The magnetization curve of the spin-(5/2, ½, ½) Heisenberg branched chain

Each cell n ∈ ℤ has spins aₙ, bₙ and cₙ of lengths 5/2, ½ and ½ (ħ = 1), and

H = H₀ − h Sᶻ_total, with H₀ = Σₙ [aₙ·cₙ + cₙ·aₙ₊₁ + 0.5 aₙ·bₙ].

Bound M, the ground state's Sᶻ per cell, for h ≥ 0.

Bounds on energies, M and h are rounded outwards (lower ones down, upper ones up). Widths come from the printed bounds.

Let e(h) be the ground-state energy per cell. At h = 4.5, the translates of

K = a₂·c₂ + 0.8 c₁·a₂ + 0.2 c₂·a₃ + 0.5 a₂·b₂ − 4.3 aᶻ₂ − 0.2 aᶻ₃ − 4.5 bᶻ₂ − 2.2 cᶻ₁ − 2.3 cᶻ₂

add up to H. The lowest sectors of K begin at −13.179 for total Sᶻ = 5/2 (28 states), −13.425 for 7/2 (20), −13.662 for 9/2 (12) and −13.719 for 11/2 (5). So e(4.5) ≥ −13.719.

Below, L ≤ e comes in the same way from clusters of up to seven spins, with the best added operator that cancels between translates. These are separate certificates, which are not printed, and L(4.5) = −13.6393 improves on the bound from K. A matrix-product state with ⟨H₀⟩ ≤ ε and magnetization m (both rounded safely) gives e ≤ U = ε − hm, rounded up. Reversing all spins shows that M ≥ 0 for h > 0. A ground state at h is a trial state at h′, so (h′ − h)M ≤ U(h) − L(h′), and the best h′ on each side gives the last column. A cluster certificate proves M = 3.5 for h > 6.055.

h | ε | m | U | L | proved M
0 | −3.7908 | 1.5 | −3.7908 | −3.82 | within ±1.52
0.5 | −3.7908 | 1.5 | −4.5408 | −4.559 | 1.441 to 1.529
1 | −3.7908 | 1.5 | −5.2908 | −5.305 | 1.47 to 1.73
1.5 | −2.5671 | 2.3791 | −6.1357 | −6.155 | 1.66 to 2.51
2 | −2.3849 | 2.5 | −7.3849 | −7.3913 | 2.459 to 2.502
2.5 | −2.3849 | 2.5 | −8.6349 | −8.639 | 2.487 to 2.503
3 | −2.3849 | 2.5 | −9.8849 | −9.8881 | 2.4936 to 2.5030
3.5 | −2.3849 | 2.5 | −11.1349 | −11.1378 | 2.4959 to 2.5044
4 | −2.3849 | 2.5 | −12.3849 | −12.388 | 2.497 to 2.509
4.5 | −2.3849 | 2.5 | −13.6349 | −13.6393 | 2.497 to 2.587
5 | −1.5343 | 2.6723 | −14.8958 | −14.928 | 2.51 to 2.89
5.5 | 0.062 | 2.9775 | −16.3142 | −16.339 | 2.77 to 3.17
6 | 2.1773 | 3.343 | −17.8807 | −17.895 | 3.08 to 3.49
6.5 | 3.125 | 3.5 | −19.625 | −19.625 | 3.5

The trial energy −3.7908 − 1.5h exceeds L(0) by at most 0.0292 and L(1) by at most 0.0142, so 1.5 − 0.0292/h ≤ M ≤ 1.5 + 0.0142/(1 − h) in between. For 0.25 ≤ h ≤ 0.75, this keeps M within 1.38 to 1.56, where 3/2 is 3/7 of saturation. The trial state at h = 0 has, averaged over n, ⟨aᶻₙ⟩ = 2.268, ⟨bᶻₙ⟩ = −0.374, ⟨cᶻₙ⟩ = −0.394, ⟨aₙ·cₙ⟩ = −1.467, ⟨cₙ·aₙ₊₁⟩ = −1.467 and ⟨aₙ·bₙ⟩ = −1.712.

The trial energy −2.3849 − 2.5h exceeds L(2) by at most 0.0064 and L(4.5) by at most 0.0044, so 2.5 − 0.0064/(h − 2) ≤ M ≤ 2.5 + 0.0044/(4.5 − h) in between. For 2.625 ≤ h ≤ 3.875, this keeps M within 2.489 to 2.508, where 5/2 is 5/7 of saturation. The trial state at h = 2 has, averaged over n, ⟨aᶻₙ⟩ = 2.399, ⟨bᶻₙ⟩ = 0.498, ⟨cᶻₙ⟩ = −0.397, ⟨aₙ·cₙ⟩ = −1.483, ⟨cₙ·aₙ₊₁⟩ = −1.483 and ⟨aₙ·bₙ⟩ = 1.163.

At h = 3.5, the rows 2.5 and 4.5 give (−8.639 + 11.1349)/1 ≤ M ≤ (−11.1349 + 13.6393)/1. That interval depends on the cluster (a run of sites in the order a₁, b₁, c₁, a₂, …) as follows. The row c₁…a₃ beats the −13.719 of K on the same cluster, because K has only simple weights and no other added operator.

best of up to three clusters of each length, by the sum of both L | L(2.5) | L(4.5) | M(3.5) | width, as a part of saturation | time
c₁…c₂ | −8.862 | −13.689 | 2.27 to 2.56 | 8.3% | 0.1 s
c₁…a₃ | −8.669 | −13.662 | 2.465 to 2.528 | 1.8% | 0.6 s
a₁…c₂ | −8.661 | −13.661 | 2.473 to 2.527 | 1.5% | 1 s
first table (up to 7 spins) | −8.639 | −13.6393 | 2.4959 to 2.5044 | 0.24% | 4 s

The rounded table can't prove an exactly flat plateau, but it limits how wide one can be. A state of magnetization M has ⟨H₀⟩ ≥ L + hM for every row of the first table. To be a ground state it must lie at or below every trial energy, which is possible only between the fields listed here for chosen values of M.

M | ⟨H₀⟩ ≥ | lowest h | highest h
1/2 | −3.82 | 0 | (−3.7908 + 3.82)/(1.5 − 0.5) ≤ 0.03
3/2 | −3.805 | 0 | (−2.5671 + 3.805)/(2.3791 − 1.5) ≤ 1.41
5/2 | −2.3878 | (−2.3878 + 2.5671)/(2.5 − 2.3791) ≥ 1.48 | (−1.5343 + 2.3878)/(2.6723 − 2.5) ≤ 4.96